LiH³⁺ at a bond length of 1 in a spheroidal cavity: a lower bound from the local energy, built term by term

An electron moves around two fixed nuclei on the z axis: A, of charge 3, at z = −0.5, and B, of charge 1, at z = 0.5. Its distances are a from A and b from B. A hard wall confines it to a + b ≤ 2. E is the ground-state energy. In atomic units, without the constant Coulomb energy between A and B,
  H = −∇²/2 + V, with V = −3/a − 1/b.
A large variational calculation gives E ≈ −3.34919 (computed). The task is to prove a lower bound without a basis set.

The configurations are |a − b| ≤ 1 ≤ a + b ≤ 2. Let c = (a² + b² − 1)/(2ab), the cosine of the angle between the directions to A and B. The lowest state is unique and has no nodes, so it is a function of a and b. With Δ = ∇²,
  |∇a|² = 1, |∇b|² = 1, ∇a·∇b = c, Δa = 2/a, Δb = 2/b.

The local energy of φ = exp(−S) is
  W = Hφ/φ = V + ΔS/2 − |∇S|²/2.
For any state ψ of this form, integration by parts gives ⟨ψ|H − W|ψ⟩ = ∫|∇ψ − ψ∇φ/φ|²/2 ≥ 0, so E ≥ inf W (Barta's inequality). Here S must be finite inside the region. It may have cusps, but no kink across a surface, which would add a delta function to W. W is concave in the coefficients of S, so optimizing them is a convex problem with one constraint for each configuration, and only a few constraints are active. Adding a multiple of f to S changes W at the rate Δf/2 − ∇S·∇f. It can raise the best bound by at most its coefficient times the sum of these rates, weighted by the active constraints' Lagrange multipliers. Limits are for ε → 0⁺. Where W diverges, the constraint is that its leading coefficient is not negative, and the rates are those of that coefficient. The rates use the printed coefficients. Multipliers and optimized values are only computed. The multipliers add up to 1, apart from those where W diverges, and negligible ones are left out. “Proved” means that W ≥ the bound, with its denominators cleared, was verified rigorously for all configurations by Bernstein subdivision. Proved bounds are rounded down, and the gaps and their percentages come from the bounds and E as printed.

Start with S = αa + βb + γ ln(2 − a − b), for which
  W = (α − 3)/a + (β − 1)/b − γ/(a(2 − a − b)) − γ/(b(2 − a − b)) − γ/(2 − a − b)² − γc/(2 − a − b)² − (α − γ/(2 − a − b))²/2 − (β − γ/(2 − a − b))²/2 − c(α − γ/(2 − a − b))(β − γ/(2 − a − b)).
With γ = −0.8, β = 0.2 and α = 2.2, E ≥ −5.6 is proved, which leaves a gap of 2.3 to the computed E.
At the optimum, the active constraints are:
  (1) a = 1.294, b = 0.294 (on the axis, on the side of B): multiplier 1
  (2) a = ε, b = 1 + ε (at A): εW → α − γ − 3, multiplier 5.4
  (3) a = 1 + ε, b = ε (at B): εW → β − γ − 1, multiplier 2.8
Constraint (1) lies on a = 1 + b, where
  W = (β − 1)/b + (α − 3)/(1 + b) − γ/((1 + b)(1 − 2b)) − γ/(b(1 − 2b)) − 2γ/(1 − 2b)² − (α + β − 2γ/(1 − 2b))²/2.

Each new term comes from a scan of simple ones, with constants sized from the variational wave function. Every candidate in turn is added, with all the coefficients roughly optimized, and one is picked by how much of the gap it closes, with a penalty for a long Δf. The other candidates shown are sampled afterwards, favouring those that gain, but leaving out any that beat it or nearly tie. Pairs of the candidates shown are tried too, though some may be skipped. A pair is kept only if it looks clearly better than those tried that include the term picked and have no tiny coefficient. The search also tries dropping a term that it added earlier, or changing any constant in it. These tries are reported only when they are adopted.

Round 1. About 60 candidates are tried for a term δf, including these:
  f = (a − b)², Δf = 12 − 4a/b − 4b/a − 4c.
  f = (a − b)⁴, Δf = 8(a − b)³/a − 8(a − b)³/b + 24(1 − c)(a − b)².
  f = ln(1.5 − a + b), Δf = −2/(a(1.5 − a + b)) + 2/(b(1.5 − a + b)) + 2(c − 1)/(1.5 − a + b)².
  f = b²/(1 + b), Δf = 6/(1 + b) − 6b/(1 + b)² + 2b²/(1 + b)³.
  f = ln(a² + b²), Δf = 4(1 + a² + b²)/(a² + b²)².
  f = ln(1 + a), Δf = 2/(a(1 + a)) − 1/(1 + a)².
  f = ln(1 + (a − b)²), Δf = 4(a − b)/(a(1 + (a − b)²)) − 4(a − b)/(b(1 + (a − b)²)) + 4(1 − c)/(1 + (a − b)²) + 8(a − b)²(c − 1)/(1 + (a − b)²)².
With all the coefficients optimized again:
  f | rates at (1), (2), (3) | weighted sum | best δ | bound
  (a − b)² | −5.3, −2, −2 | −22 | −0.098 | −3.61
  (a − b)⁴ | −11, −4, −4 | −44 | −0.055 | −3.84
  ln(1.5 − a + b) | 5.3, −0.4, 2 | 8.7 | 0.42 | −3.47
  b²/(1 + b) | −0.70, 0, 0 | −0.7 | −0.51 | −5.32
  ln(a² + b²) | −9.6, 0, 0 | −9.6 | −0.16 | −4.04
  ln(1 + a) | −2.5, 1, 0 | 2.9 | 0.95 | −5.31
  ln(1 + (a − b)²) | −2.6, −1, −1 | −11 | −0.18 | −3.61
Keep ln(1.5 − a + b), so that S = αa + βb + γ ln(2 − a − b) + δ ln(1.5 − a + b).
With δ = 0.42, γ = −0.9, β = −0.45 and α = 2.27, E ≥ −3.48 is proved, which leaves a gap of 0.13.
At the optimum, the active constraints are:
  (1) a = 0.97, b = 0.62 (on the side of B): multiplier 0.49
  (2) a = 0.12, b = 0.88 (between A and B, on the side of A): multiplier 0.37
  (3) a = 0.42, b = 1.17 (on the side of A): multiplier 0.14
Constraint (2) lies on a = 0.5 + 0.5ℓ, b = 0.5 − 0.5ℓ for some ℓ, where
  W = 2(α − γ − 3)/(1 + ℓ) − 4δ/((1 + ℓ)(3 − 2ℓ)) + 2(β − γ − 1)/(1 − ℓ) + 4δ/((1 − ℓ)(3 − 2ℓ)) − 8δ/(3 − 2ℓ)² − (α − β − 4δ/(3 − 2ℓ))²/2.

Round 2. About 55 candidates are tried for a term ηf, including these:
  f = ln(a + b), Δf = 2/(a(a + b)) + 2/(b(a + b)) − 2(1 + c)/(a + b)².
  f = b²/(3 + b²), Δf = −6(b² − 9)/(3 + b²)³.
  f = a/(a + b), Δf = 2/(a(a + b)) − 2(2 + c)/(a + b)² − 2a/(b(a + b)²) + 4a(1 + c)/(a + b)³.
  f = ln(0.3 + b), Δf = 2/(b(0.3 + b)) − 1/(0.3 + b)².
  f = a/(1 + b), Δf = 2/(a(1 + b)) − 2a/(b(1 + b)²) − 2c/(1 + b)² + 2a/(1 + b)³.
  f = ln(3 − a − b), Δf = −2/(a(3 − a − b)) − 2/(b(3 − a − b)) − 2(1 + c)/(3 − a − b)².
With all the coefficients optimized again:
  f | rates at (1), (2), (3) | weighted sum | best η | bound
  ln(a + b) | −3.8, 9.5, −4.7 | 1.0 | 0.14 | −3.397
  b²/(3 + b²) | −0.38, 1.3, −1.3 | 0.11 | no gain (meaning under about 1% of what is left to gain)
  a/(a + b) | −0.17, 4.8, −1.1 | 1.5 | no gain
  ln(0.3 + b) | −2.3, 2.6, −2.6 | −0.53 | no gain
  a/(1 + b) | −1.5, 3.4, −1.1 | 0.37 | 0.54 | −3.444
  ln(3 − a − b) | 3.1, −4.7, 3.8 | 0.31 | 0.38 | −3.363
Keep ln(3 − a − b), so that S = αa + βb + γ ln(2 − a − b) + δ ln(1.5 − a + b) + η ln(3 − a − b).
With η = 0.384, δ = 0.39, γ = −1, β = −0.3175 and α = 2.3493, E ≥ −3.3633 is proved, which leaves a gap of 0.014.
At the optimum, the active constraints are:
  (1) a = 0.162, b = 0.926 (on the side of A): multiplier 0.46
  (2) a = 0.936, b = 0.609 (on the side of B): multiplier 0.39
  (3) a = 0.39, b = 1.15 (on the side of A): multiplier 0.12
  (4) a = 0.7, b = 0.4 (on the side of B): multiplier 0.03
  (5) a = 0.5 − ε, b = 1.5 − ε (at the wall, on the axis, on the side of A): ε²W → −γ²/2 − γ/2, multiplier 1.8

Round 3. About 50 candidates are tried for a term ζf, including these:
  f = ln(1 + (a − b)²).
  f = ln(1 + a).
  f = (a − b)³, Δf = −6a²/b + 30a + 6b²/a − 30b − 12ac + 12bc.
  f = (a − b)⁵, Δf = 10(a − b)⁴/a − 10(a − b)⁴/b + 40(1 − c)(a − b)³.
  f = b²/(0.3 + b), Δf = 6/(0.3 + b) − 6b/(0.3 + b)² + 2b²/(0.3 + b)³.
  f = (a − b)²/(1 + (a − b)²), Δf = 2(1 + 2a − 2b − a² + 2ab − b²)(1 − 2a + 2b − a² + 2ab − b²)/(ab(1 + a² − 2ab + b²)³).
  f = b/(0.1 + a), Δf = 2/(b(0.1 + a)) − 2b/(a(0.1 + a)²) − 2c/(0.1 + a)² + 2b/(0.1 + a)³.
With all the coefficients optimized again:
  f | rates at (1), (2), (3), (4), (5) | weighted sum | best ζ | bound
  ln(1 + (a − b)²) | −1.3, −0.12, −0.42, 0.095, 0 | −0.69 | −0.0034 | −3.3607
  ln(1 + a) | 2.5, −1.8, −2.0, −0.72, 0 | 0.19 | no gain
  (a − b)³ | −3.1, 0.85, −1.1, 1.8, 0 | −1.2 | −0.00078 | −3.3625
  (a − b)⁵ | −9.2, 0.43, −3.1, 0.70, 0 | −4.4 | −0.00022 | −3.3622
  b²/(0.3 + b) | 1.48, −0.916, −2.90, 3.05, 0 | 0.067 | no gain
  (a − b)²/(1 + (a − b)²) | −1.7, −0.36, −0.54, −0.36, 0 | −1.0 | −0.0018 | −3.3616
  b/(0.1 + a) | 17, 1.1, 13, 6.6, 0 | 10 | no gain
Keep ln(1 + (a − b)²), so that S = αa + βb + γ ln(2 − a − b) + δ ln(1.5 − a + b) + η ln(3 − a − b) + ζ ln(1 + (a − b)²).
With ζ = −0.0034, η = 0.38, δ = 0.372, γ = −1, β = −0.309 and α = 2.3358, E ≥ −3.3612 is proved, which leaves a gap of 0.012.
At the optimum, the active constraints are:
  (1) a = 0.67, b = 0.87 (on the side of A): multiplier 0.35
  (2) a = 0.1, b = 0.99 (on the side of A): multiplier 0.21
  (3) a = 0.44, b = 0.64 (on the side of A): multiplier 0.19
  (4) a = 0.33, b = 1.21 (on the side of A): multiplier 0.14
  (5) a = 0.68, b = 0.4 (on the side of B): multiplier 0.11
  (6) a = 0.5 − ε, b = 1.5 − ε (at the wall, on the axis, on the side of A): ε²W → −γ²/2 − γ/2, multiplier 1.8

Round 4. Try other constants in the term ln(1.5 − a + b), written as ln(1 + k − a + b):
  k = 0.1: −3.3827
  k = 0.2: −3.3722
  k = 1: −3.3587
Keep k = 1, so that S = αa + βb + γ ln(2 − a − b) + δ ln(2 − a + b) + η ln(3 − a − b) + ζ ln(1 + (a − b)²).
With ζ = −0.01, η = 0.38, δ = 0.528, γ = −1, β = −0.33 and α = 2.3565, E ≥ −3.359 is proved, which leaves a gap of 0.0098.
At the optimum, the active constraints are:
  (1) a = 0.272, b = 0.816 (on the side of A): multiplier 0.5263
  (2) a = 0.327, b = 1.218 (on the side of A): multiplier 0.26
  (3) a = 1.17, b = 0.38 (on the side of B): multiplier 0.12
  (4) a = 0.106, b = 0.984 (on the side of A): multiplier 0.09
  (5) a = 0.5, b = 1.04 (on the side of A): multiplier 0.003
  (6) a = 0.95, b = 0.15 (on the side of B): multiplier 0.0007
  (7) a = 0.5 − ε, b = 1.5 − ε (at the wall, on the axis, on the side of A): ε²W → −γ²/2 − γ/2, multiplier 1.8

Round 5. About 50 candidates are tried for a term κf, including these:
  f = a², Δf = 6.
  f = 1/(a + b), Δf = −2/(ab(a + b)³).
  f = ln(0.1 + a), Δf = 2/(a(0.1 + a)) − 1/(0.1 + a)².
  f = (a − b)².
  f = a²/(0.5 + a²), Δf = −4(2a² − 3)/(1 + 2a²)³.
  f = ln(0.5 + (a − b)²), Δf = 4(a − b)/(a(0.5 + (a − b)²)) − 4(a − b)/(b(0.5 + (a − b)²)) + 4(1 − c)/(0.5 + (a − b)²) + 8(a − b)²(c − 1)/(0.5 + (a − b)²)².
  f = (a − b)³.
With all the coefficients optimized again:
  f | best κ | bound
  a² | no gain
  1/(a + b) | −0.0044 | −3.3584
  ln(0.1 + a) | no gain
  (a − b)² | 0.0068 | −3.3568
  a²/(0.5 + a²) | no gain
  ln(0.5 + (a − b)²) | −0.0038 | −3.3578
  (a − b)³ | −0.0016 | −3.3570
Keep (a − b)², so that S = αa + βb + γ ln(2 − a − b) + δ ln(2 − a + b) + η ln(3 − a − b) + ζ ln(1 + (a − b)²) + κ(a − b)².
With κ = 0.007, ζ = −0.003, η = 0.38, δ = 0.641, γ = −1, β = −0.389 and α = 2.4151, E ≥ −3.3571 is proved, which leaves a gap of 0.0079.
The search went further, but those steps are left out, as each gained little or was not proved.

In all, S = 2.4151a − 0.389b − ln(2 − a − b) + 0.641 ln(2 − a + b) + 0.38 ln(3 − a − b) − 0.003 ln(1 + (a − b)²) + 0.007(a − b)²
gives E ≥ −3.3571. The gap is 0.35% of the first one. Optimized, all the terms give −3.3568, and leaving out one that was added earlier would give:
  without ln(2 − a + b): −3.417
  without ln(3 − a − b): −3.466
  without ln(1 + (a − b)²): −3.3575